First stop band for sound in a laminate of five layers

Longitudinal waves cross an infinite laminate of period 1, obeying −(p u′)′ = λ w u with λ = (2πν)². Its layers have thicknesses d = 0.1, 0.1, 0.1, 0.45 and 0.25, moduli p = 5, 10, 20, 4 and 20, and densities w = 2, 2, 12, 1 and 2. Bound the frequencies ν₁ and ν₂ at the edges of the first gap.

Bounds are rounded outwards (lower ones down, upper ones up). Percentages come from the printed numbers, and those after “at least” are rounded down.

The edges are the two lowest antiperiodic eigenvalues λⱼ = 1/xⱼ, and by Hadamard's theorem the period's transfer matrix has (2 + tr T)/4 = Π(1 − λxⱼ). A layer with r = d/p, m = wd and φ² = λrm multiplies (u, pu′) by [[cos φ, r sin φ/φ], [−λm sin φ/φ, cos φ]]. The running product T is a power series with exact rational coefficients, shown here cut short and rounded:

through layer | r | m | T₁₁ | T₁₂ | T₂₁ | T₂₂
1 | 0.02 | 0.2 | 1 − 0.002λ + 6.6667×10⁻⁷λ² | 0.02 − 1.3333×10⁻⁵λ | −0.2λ + 0.00013333λ² | 1 − 0.002λ + 6.6667×10⁻⁷λ²
2 | 0.01 | 0.2 | 1 − 0.005λ + 4.8333×10⁻⁶λ² | 0.03 − 5.6667×10⁻⁵λ | −0.4λ + 0.0008λ² | 1 − 0.007λ + 6.8333×10⁻⁶λ²
3 | 0.005 | 1.2 | 1 − 0.01λ + 2.7333×10⁻⁵λ² | 0.035 − 0.00018667λ | −1.6λ + 0.0092λ² | 1 − 0.046λ + 0.00013333λ²
4 | 0.1125 | 0.45 | 1 − 0.21531λ + 0.0029410λ² | 0.1475 − 0.0071968λ | −2.05λ + 0.057997λ² | 1 − 0.0870625λ + 0.0016214λ²
5 | 0.0125 | 0.5 | 1 − 0.24406λ + 0.0043671λ² | 0.16 − 0.0087591λ | −2.55λ + 0.17258λ² | 1 − 0.16394λ + 0.0055703λ²

The full, unrounded product has
(2 + tr T)/4 ≈ 1 − 0.102 λ + 0.002484362 λ² − 2.157878×10⁻⁵ λ³ + 9.542095×10⁻⁸ λ⁴ − 2.572710×10⁻¹⁰ λ⁵ + …

The xⱼ are the Green's operator's eigenvalues, all positive, and Newton's identities give its traces sₙ = Σ xⱼⁿ:
s₁ = Σr Σm/4 = 0.16×2.55/4 = 0.102
s₂ ≈ 0.102 s₁ − 0.002484362 × 2 ≈ 0.005435276
s₃ ≈ 0.102 s₂ − 0.002484362 s₁ + 2.157878×10⁻⁵ × 3 ≈ 0.0003657296
s₄ ≈ 0.102 s₃ − 0.002484362 s₂ + 2.157878×10⁻⁵ s₁ − 9.542095×10⁻⁸ × 4 ≈ 2.562058×10⁻⁵
s₅ ≈ 0.102 s₄ − 0.002484362 s₃ + 2.157878×10⁻⁵ s₂ − 9.542095×10⁻⁸ s₁ + 2.572710×10⁻¹⁰ × 5 ≈ 1.813534×10⁻⁶

Since x₁ ≤ s₁, ν₁ ≥ 0.498 (Lyapunov, Krein). The ratio sₙ/sₙ₋₁ bounds x₁ from below, being a weighted mean of the xⱼ. Likewise the roots of (s₃ − xs₂)(s₅ − xs₄) = (s₄ − xs₃)² are Ritz values, and bound x₁ and x₂ from below. From these s₂ to s₅, x² − 0.0885706x + 0.00124599 ≈ 0, so x₁ ≥ 0.071028 and x₂ ≥ 0.0175. Each leaves less of s₅ for the other: x₁⁵ + x₂⁵ ≤ s₅, with x₂ ≤ x₁, gives x₁ ≤ 0.071061 and x₂ ≤ 0.0225. The exact traces confirm all four. Without rounding, in terms of ν = 1/(2π√x), and ending at other traces, against a true gap of about 0.55551 (uncertified, from the roots of 2 + tr T):

last trace | ν₁ | ν₂ | share of the gap proved
1 | ≥ 0.498 | ≥ 0.704 | none
2 | [0.586, 0.690] | ≥ 0.705 | 2.70%
3 | [0.595, 0.614] | ≥ 0.802 | 33.8%
4 | [0.5967, 0.5993] | [0.911, 1.589] | 56.1%
5 | [0.59704, 0.59718] | [1.06, 1.21] | 83.3%
6 | [0.5970721, 0.5970790] | [1.129, 1.162] | 95.8%
7 | [0.5970736, 0.5970741] | [1.1472, 1.1544] | 99.0%
8 | [0.5970737, 0.5970738] | [1.1514, 1.1530] | 99.8%
9 | [0.5970737, 0.5970738] | [1.15233, 1.15267] | 99.95%

Nine traces take 33 ms and forbid 0.5970738 < ν < 1.15233, a band 63% as wide as its central frequency. By their upper bounds, the two edges supply at least 69% and 18% of s₁, and 98% and 1.8% of s₃. The travel time is Σ√(rm) ≈ 0.0632 + 0.0447 + 0.0775 + 0.225 + 0.0791, so Bragg's condition gives ν ≈ 1.02, inside the gap.